Which of P, Q, G, T1 and T2 are needed: 10 electrons in 7 orbitals of Fe(CO)F₃⁻ with its C–O bond stretched to 1.80 Å

Fe(CO)F₃⁻, tetrahedral at the metal, with its C–O bond stretched from 1.15 to 1.80 Å. We keep 10 electrons in 7 localized RHF/def2-SVP orbitals, and freeze the other 58. Filled in the mean field: 1 = s(C), 2 = pz(O), 3 = p(O), 4 = dxy(Fe), 5 = d(Fe). Empty: 6 = pz(C), 7 = p(C).

H = Σ h_pq E_pq + ½ Σ (pq|rs)(E_pq E_rs − δ_qr E_ps), where E_pq = a_p†a_q + b_p†b_q, and a and b annihilate up and down electrons. Our bounds are for this finite model, defined by these rounded integrals, with h_pq = h_qp, (pq|rs) = (qp|rs) = (rs|pq) and all others zero. Repulsion integrals under 5 were replaced by their mean field. All energies are in millihartree.
h11 = −3846, h22 = −3489, h33 = −3487, h44 = −4111, h55 = −4077, h66 = −3289, h77 = −3284, h14 = 4, h25 = 36, h26 = 61, h34 = 31, h37 = 66, h47 = 202, h56 = 238
(11|11) = 651, (11|22) = 247, (11|33) = 248, (11|44) = 379, (11|55) = 381, (11|66) = 529, (11|77) = 536, (22|22) = 717, (22|33) = 647, (22|44) = 159, (22|55) = 162, (22|66) = 304, (22|77) = 301, (33|33) = 714, (33|44) = 160, (33|55) = 162, (33|66) = 295, (33|77) = 311, (44|44) = 827, (44|55) = 752, (44|66) = 334, (44|77) = 329, (55|55) = 794, (55|66) = 348, (55|77) = 323, (66|66) = 534, (66|77) = 492, (77|77) = 550
(14|14) = 14, (15|15) = 16, (16|16) = 81, (17|17) = 85, (23|23) = 34, (26|26) = 44, (37|37) = 47, (45|45) = 29, (46|46) = 5, (47|47) = 57, (56|56) = 74, (67|67) = 25
(11|25) = 13, (11|26) = 62, (11|34) = 12, (11|37) = 65, (11|47) = 47, (11|56) = 53, (22|25) = −10, (22|26) = −112, (22|34) = −7, (22|37) = −99, (22|47) = 30, (22|56) = 36, (33|25) = −8, (33|26) = −96, (33|34) = −9, (33|37) = −115, (33|47) = 32, (33|56) = 34, (44|25) = −16, (44|26) = 33, (44|34) = −16, (44|37) = 34, (44|47) = −144, (44|56) = −148, (55|25) = −17, (55|26) = 36, (55|34) = −13, (55|37) = 33, (55|47) = −124, (55|56) = −158, (66|25) = 12, (66|26) = 52, (66|34) = 9, (66|37) = 45, (66|47) = 38, (66|56) = 55, (77|25) = 11, (77|26) = 43, (77|34) = 12, (77|37) = 55, (77|47) = 55, (77|56) = 50
(12|15) = 6, (12|16) = 17, (13|14) = 6, (13|17) = 18, (14|17) = 28, (15|16) = 31, (23|27) = −8, (23|36) = −8, (23|67) = 5, (25|26) = 6, (25|37) = 5, (25|47) = 8, (25|56) = 11, (26|34) = 5, (26|37) = 38, (26|56) = 7, (27|67) = 5, (34|37) = 6, (34|47) = 8, (34|56) = 8, (36|67) = 5, (37|47) = 7, (37|56) = 5, (45|46) = −9, (45|57) = −7, (45|67) = 5, (46|67) = 5, (47|56) = 57, (57|67) = 6

We want the energy E of the lowest singlet to within 0.15. In which order should the standard conditions be added, and which make others redundant? The variational 2-RDM (two-electron reduced density matrix) lower bound, or bootstrap, is a semidefinite program. Its unknowns are the one- and two-body moments (expectation values), and it minimizes ⟨H⟩ under conditions that the true state meets. The moments that it finds, the minimizer, need not be those of any state. They can be taken real, and averaged over spin rotations and the changes of orbitals' signs that leave H unchanged. They obey the sum rules ⟨N⟩ = 10, ⟨E_pq N⟩ = 10⟨E_pq⟩ and ⟨S²⟩ = 0, with ⟨b_p†a_q S₊⟩ = 0 since S₊ = Σ a_p†b_p annihilates a singlet. The usual conditions are ⟨O†O⟩ ≥ 0 for every O that removes two electrons (the P condition), adds two (Q) or moves one (G), and each splits into a singlet and a triplet block by the spin of O. We start with P alone. We leave aside doublet T2, which is by far the largest block. At each step we try several further conditions, and keep the cheapest that meets the target, or else the cheapest that gains at least half as much as the best.

For orbital 1, say, α1 = a1†a1, β1 = b1†b1, α1′ = 1 − α1, n1 = E11, m1 = 2 − n1, S1 is its spin, and z1, s1 and d1 project on zero, single and double occupation. A configuration lists the number of electrons in each orbital. The upper bound comes from a trial state, here the lowest singlet eigenvector, at −21365.540. Its main configurations, with their weights rounded down, are 2222200 92.3%, 2221111 1.7%, 2112211 0.85%, 2221201 0.70%, 0222202 0.61%, 2222020 0.60%. Numbers are computed in floating point unless they are called proved. Proved bounds are rounded outwards. Unproved energies and gains can be off by 1 in their last digit, as we round them so that they add up. Working uses the printed numbers, an expectation value given without working uses the unrounded moments, and a 0 may be a small number rounded.

Step 1. P alone gives −31785.326, which leaves a gap of 10419.786. We show a few of the moments, rounded, in units of 10⁻³. We mostly pick ones that differ a lot from the trial state's, or that a test below depends on.
moment | meaning | trial state | minimizer
m2m4 | holes in pz(O) times holes in dxy(Fe) | 0 | 21521
m4m5 | holes in dxy(Fe) times holes in d(Fe) | 22 | −5416
S2·S4 | spin correlation of pz(O) and dxy(Fe) | 0 | −2735
S3·S5 | spin correlation of p(O) and d(Fe) | 0 | −655
S4·S5 | spin correlation of dxy(Fe) and d(Fe) | 0 | −4
E62 | an electron from pz(O) to pz(C) | 61 | −815
E74 | an electron from dxy(Fe) to p(C) | 84 | −862
Against the trial state, the minimizer changes the terms of H that move no electrons by −8529.31. Among the others, it saves most on moving an electron from dxy(Fe) to p(C) (−846.76), then an electron from pz(O) to pz(C) (−637.89), then an electron from d(Fe) to pz(C) (−334.23).

To find the numbered tests, we scan thousands of simple inequalities at the minimizer, and pick a few that it breaks, favouring short ones with a large estimated gain.

(1) Let T = S2 + S3 + S4 + S5 + S7, the spin of orbitals 2, 3, 4, 5 and 7, and X = s2 + s3 + s4 + s5 + s7 − 4. If all are singly occupied, X = 1 and a spin is left over, so T² ≥ ¾. Otherwise X ≤ 0. So T² ≥ ¾X.
⟨T² − ¾X⟩ = ⟨3 + 2 S2·S3 + 2 S2·S4 + 2 S2·S5 + 2 S2·S7 + 2 S3·S4 + 2 S3·S5 + 2 S3·S7 + 2 S4·S5 + 2 S4·S7 + 2 S5·S7⟩ = 3000 + 2(−6) + 2(−2735) + 2(0) + 2(−136) + 2(0) + 2(−655) + 2(0) + 2(−4) + 2(0) + 2(−29) = −4130, which is impossible. The trial state gives 2941.

(2) This tests a diagonal element of Q on dxy(Fe) and d(Fe), with u = a4†b5†.
⟨u†u⟩ = ⟨α4′β5′⟩ = ⟨¼ m4m5 − ⅓ S4·S5⟩ = ¼(−5416) − ⅓(−4) ≈ −1353, which is impossible. The trial state gives 5.4.

Erdahl's T1 condition is ⟨O†O + OO†⟩ ≥ 0 for any sum O of products of three annihilators. The three-body terms cancel. T2 is like T1, but for products of a creator followed by two annihilators. Doublet or quartet limits O to that spin.
A condition's cost is its number of Lagrange multipliers: one for an equation or inequality, and r(r + 1)/2 for each spin block with r rows, which makes 3724 for P, Q and G. Its least eigenvalue is that of its matrix at the current minimizer, in the moments' units, with a row for each distinct product of operators. Its gain is the rise in the bound when we add it and solve again.
condition | cost | least eigenvalue | gain
singlet Q | 406 | −3015 | 6964.231
triplet Q | 231 | −1500 | 6317.056
singlet G | 1225 | −16059 | 10324.916
triplet G | 1225 | −8029 | 7184.936
doublet T1 | 6328 | −3507 | 8139.569
quartet T1 | 630 | −1500 | 5513.985
quartet T2 | 10878 | −8029 | 9810.050
We keep triplet Q, and the gap falls to 4102.730.

Step 2.
moment | meaning | trial state | minimizer
z2 | pz(O) empty | 3 | −935
z3 | p(O) empty | 3 | −925
S1·S3 | spin correlation of s(C) and p(O) | 0 | −1434
S2·S4 | spin correlation of pz(O) and dxy(Fe) | 0 | −3384
E65 | an electron from d(Fe) to pz(C) | 71 | −466

(3) X = m2 + m3, or 4 less the electrons in pz(O) and p(O), takes integer values, so X² ≥ X.
⟨X⟩ = ⟨m2 + m3⟩ = 65 + 75 = 140
⟨X²⟩ = ⟨m2 + m3 + 2 z2 + 2 z3 + 2 m2m3⟩ = 65 + 75 + 2(−935) + 2(−925) + 2(−918) = −5416
⟨½X(X − 1)⟩ = ½(−5416) − ½(140) = −2778, which is impossible. The trial state gives 16.4.

(4) This tests the spins and occupations of pz(O) and pz(C) with the Q operators u = a2†b2†, v = a2†b6† and w = b2†a6†.
⟨u†u⟩ = ⟨α2′β2′⟩ = ⟨z2⟩ = −935, which is already impossible
⟨v†v⟩ = ⟨α2′β6′⟩ = ⟨½ m2 − ¼ m2n6 − ⅓ S2·S6⟩ = ½(65) − ¼(185) − ⅓(41) ≈ −27.4, which is already impossible
⟨w†w⟩ = ⟨β2′α6′⟩ = ⟨½ m2 − ¼ m2n6 − ⅓ S2·S6⟩ = ½(65) − ¼(185) − ⅓(41) ≈ −27.4, which is already impossible
⟨u†v⟩ = ⟨−b6†b2α2′⟩ = ⟨−½ E62m2⟩ = −½(−345) = 172.5
⟨u†w⟩ = ⟨a6†a2β2′⟩ = ⟨½ E62m2⟩ = ½(−345) = −172.5
⟨v†w⟩ = ⟨−a2†b6†b2a6⟩ = ⟨⅔ S2·S6⟩ = ⅔(41) ≈ 27.3
For O = 5u − v + w, ⟨O†O⟩ = 25(−935) + (−27.4) + (−27.4) − 10(172.5) + 10(−172.5) − 2(27.3) ≈ −26934, which is impossible. The trial state gives 27.4.

condition | cost | least eigenvalue | gain
singlet Q | 406 | −1000 | 4061.481
singlet G | 1225 | −3420 | 4027.527
triplet G | 1225 | −2421 | 2199.906
doublet T1 | 6328 | −1000 | 2911.299
quartet T1 | 630 | 0 | 0.000
quartet T2 | 10878 | −2421 | 3606.979
The last addition has cut the gain of quartet T1 from 5513.985 to 0.000. We keep singlet Q, and the gap falls to 41.249.

Step 3.
moment | meaning | trial state | minimizer
m4 | holes in dxy(Fe) | 35 | 79
n7 | electrons in p(C) | 68 | 129
z1 | s(C) empty | 12 | 22
m5n7 | holes in d(Fe) times electrons in p(C) | 22 | 85
E74E65 | electrons from dxy(Fe) to p(C) and from d(Fe) to pz(C) | −241 | −510
With K = n6 + n7 electrons excited, ⟨K(K − 1)⟩/⟨K⟩ would be 1 for double excitations alone. It is 0.95 in the trial state and 1.61 in the minimizer, whose excitations come in larger bunches.

(5) This tests the amplitude for moving an electron from d(Fe) to pz(C) with the T1 operators u = b5a6a7, v = a5b5a7 and w = a6b6a7, writing (u,v) for ⟨u†v + vu†⟩.
(u,u) = ⟨β5α6α7 + β5′α6′α7′⟩ = ⟨½ m5 − ¼ m5n6 − ¼ m5n7 + ¼ n6n7 − ⅓ S5·S6 − ⅓ S5·S7 + ⅓ S6·S7⟩ = ½(78) − ¼(123) − ¼(85) + ¼(112) − ⅓(−25) − ⅓(1) + ⅓(2) ≈ 23.7
(v,v) = ⟨α5β5α7 + α5′β5′α7′⟩ = ⟨½ n7 + z5 − ½ m5n7⟩ = ½(129) + 22 − ½(85) = 44
(w,w) = ⟨α6β6α7 + α6′β6′α7′⟩ = ⟨1 − n6 − ½ n7 + d6 + ½ n6n7⟩ = 1000 − 112 − ½(129) + 42 + ½(112) = 921.5
(u,v) = ⟨a6†a5β5′ − a6†a5α7⟩ = ⟨½ E65m5 − ⅙ E65n7 + ⅙ E75E67⟩ = ½(−38) − ⅙(−96) + ⅙(52) ≈ 5.7
(u,w) = ⟨b6†b5 − b6†b5α6 − b6†b5α7⟩ = ⟨½ E65 − ½ E65n6 − ⅓ E65n7 − ⅙ E75E67⟩ = ½(204) − ½(−43) − ⅓(−96) − ⅙(52) ≈ 147
(v,w) = ⟨a6†b6†b5a5⟩ = ⟨½ E65²⟩ = ½(−286) = −143
For O = 4u − 3v − w, (O,O) = 16(23.7) + 9(44) + 921.5 − 24(5.7) − 8(147) + 6(−143) ≈ −474, which is impossible. The trial state gives 635.

(6) This tests the spins and occupations of s(C) with the G operators u = α1′ and v = β1′.
⟨u†u⟩ = ⟨α1′⟩ = ⟨½ m1⟩ = ½(29) = 14.5
⟨v†v⟩ = ⟨β1′⟩ = ⟨½ m1⟩ = ½(29) = 14.5
⟨u†v⟩ = ⟨α1′β1′⟩ = ⟨z1⟩ = 22
For O = u − v, ⟨O†O⟩ = 14.5 + 14.5 − 2(22) = −15, which is impossible. The trial state gives 0.

condition | cost | least eigenvalue | gain
singlet G | 1225 | −205 | 35.312
triplet G | 1225 | −12 | 4.972
doublet T1 | 6328 | −85 | 25.357
quartet T1 | 630 | 0.02 | 0.000
quartet T2 | 10878 | −90 | 30.497
We keep singlet G, and the gap falls to 5.937.

Step 4. The unit is now 10⁻⁴.
moment | meaning | trial state | minimizer
z1 | s(C) empty | 120 | 240
m1n6 | holes in s(C) times electrons in pz(C) | 234 | 543
S3·S6 | spin correlation of p(O) and pz(C) | −2 | −66
S6·S7 | spin correlation of pz(C) and p(C) | 5 | 89
E71² | a pair from s(C) to p(C) | −1545 | −2175
Against the trial state, the minimizer changes the terms of H that move no electrons by +7.89. Among the others, it saves most on moving a pair from s(C) to p(C) (−5.35), then a pair from s(C) to pz(C) (−4.89).
⟨K(K − 1)⟩/⟨K⟩ is 1.41, against 0.95 in the trial state.

(7) Let T = S1 + S4 + S7, the spin of s(C), dxy(Fe) and p(C), and X = s7 − s1 − s4. If just 7 is singly occupied, X = 1 and a spin is left over, so T² ≥ ¾. Otherwise X ≤ 0. So T² ≥ ¾X.
⟨T² − ¾X⟩ = ⟨(3/2) s1 + (3/2) s4 + 2 S1·S4 + 2 S1·S7 + 2 S4·S7⟩ = (3/2)(−160) + (3/2)(269) + 2(2) + 2(18) + 2(−197) = −190.5, which is impossible. The trial state gives 5.8.

(8) This tests the amplitude for moving two electrons from dxy(Fe) and d(Fe) to pz(C) and p(C) with the T1 operators u = a1b6a7, v = a1b2a3 and w = a1a4b5.
(u,u) = ⟨α1β6α7 + α1′β6′α7′⟩ = ⟨½ m1 − ¼ m1n6 − ¼ m1n7 + ¼ n6n7 − ⅓ S1·S6 + ⅓ S1·S7 − ⅓ S6·S7⟩ = 8
(v,v) = ⟨α1β2α3 + α1′β2′α3′⟩ = ⟨1 − ½ m1 − ½ m2 − ½ m3 + ¼ m1m2 + ¼ m1m3 + ¼ m2m3 − ⅓ S1·S2 + ⅓ S1·S3 − ⅓ S2·S3⟩ = 9701
(w,w) = ⟨α1α4β5 + α1′α4′β5′⟩ = ⟨1 − ½ m1 − ½ m4 − ½ m5 + ¼ m1m4 + ¼ m1m5 + ¼ m4m5 + ⅓ S1·S4 − ⅓ S1·S5 − ⅓ S4·S5⟩ = 9508
(u,v) = ⟨a7†b6†b2a3⟩ = ⟨⅓ E62E73 + ⅙ E72E63⟩ = −436
(u,w) = ⟨−a7†b6†b5a4⟩ = ⟨−⅙ E64E75 − ⅓ E74E65⟩ = 595
(v,w) = ⟨−a4†b5†b2a3⟩ = ⟨−⅙ E42E53 − ⅓ E52E43⟩ = −30
For O = 18u + v − w, (O,O) = 324(8) + 9701 + 9508 + 36(−436) − 36(595) − 2(−30) = −15255, which is impossible. The trial state gives 8500.

condition | cost | least eigenvalue | gain
triplet G | 1225 | −97 | 4.969
doublet T1 | 6328 | −116 | 3.153
quartet T1 | 630 | 13 | 0.000
quartet T2 | 10878 | −101 | 5.394
We keep triplet G, and the gap falls to 0.968.

Step 5.
moment | meaning | trial state | minimizer
z1 | s(C) empty | 120 | 129
m1m2 | holes in s(C) times holes in pz(O) | 3 | 59
m1n7 | holes in s(C) times electrons in p(C) | 262 | 350
S1·S2 | spin correlation of s(C) and pz(O) | 0 | −10
E65 | an electron from d(Fe) to pz(C) | 709 | 719

(9) X = α1′ + α2′ − β1′ takes integer values, so X(X − 1) ≥ 0.
⟨½X(X − 1)⟩ = ⟨β1′ − α1′β1′ + α1′α2′ − β1′α2′⟩ = 131 − 129 + 11 − 18 = −5, which is impossible. The trial state gives 0.

condition | cost | least eigenvalue | gain
doublet T1 | 6328 | −15 | 0.061
quartet T1 | 630 | 13 | 0.000
quartet T2 | 10878 | −26 | 0.425
We keep quartet T2, and the gap falls to 0.543.

We stop here, at our limit of five steps.

The bound falls short of the target.

T2′ extends T2 by letting each of its two squares add its own single annihilators, on any of the same orbitals, to O.
We are left with singlet P, triplet P, triplet Q, singlet Q, singlet G, triplet G and quartet T2, which cost 14602 and leave 0.543. For comparison, P, Q and G leave 0.968, and all nine blocks leave 0.543. Adding all of T2′ to those, at a cost of 74781, would leave 0.049.

For the conditions that we kept, the Lagrange multipliers write H as a constant plus terms with nonnegative expectation values (a sum-of-squares certificate, too long to print). Rounding them and the trial state, checking in exact arithmetic and rounding the result outwards proves −21366.084 ≤ E ≤ −21365.540.
Evaluating the certificate in the trial state shows where the remaining gap is, rounded so as to add up: 0.036 in triplet Q, 0.181 in singlet Q, 0.206 in singlet G and 0.120 in quartet T2. The other conditions have under 0.001 each.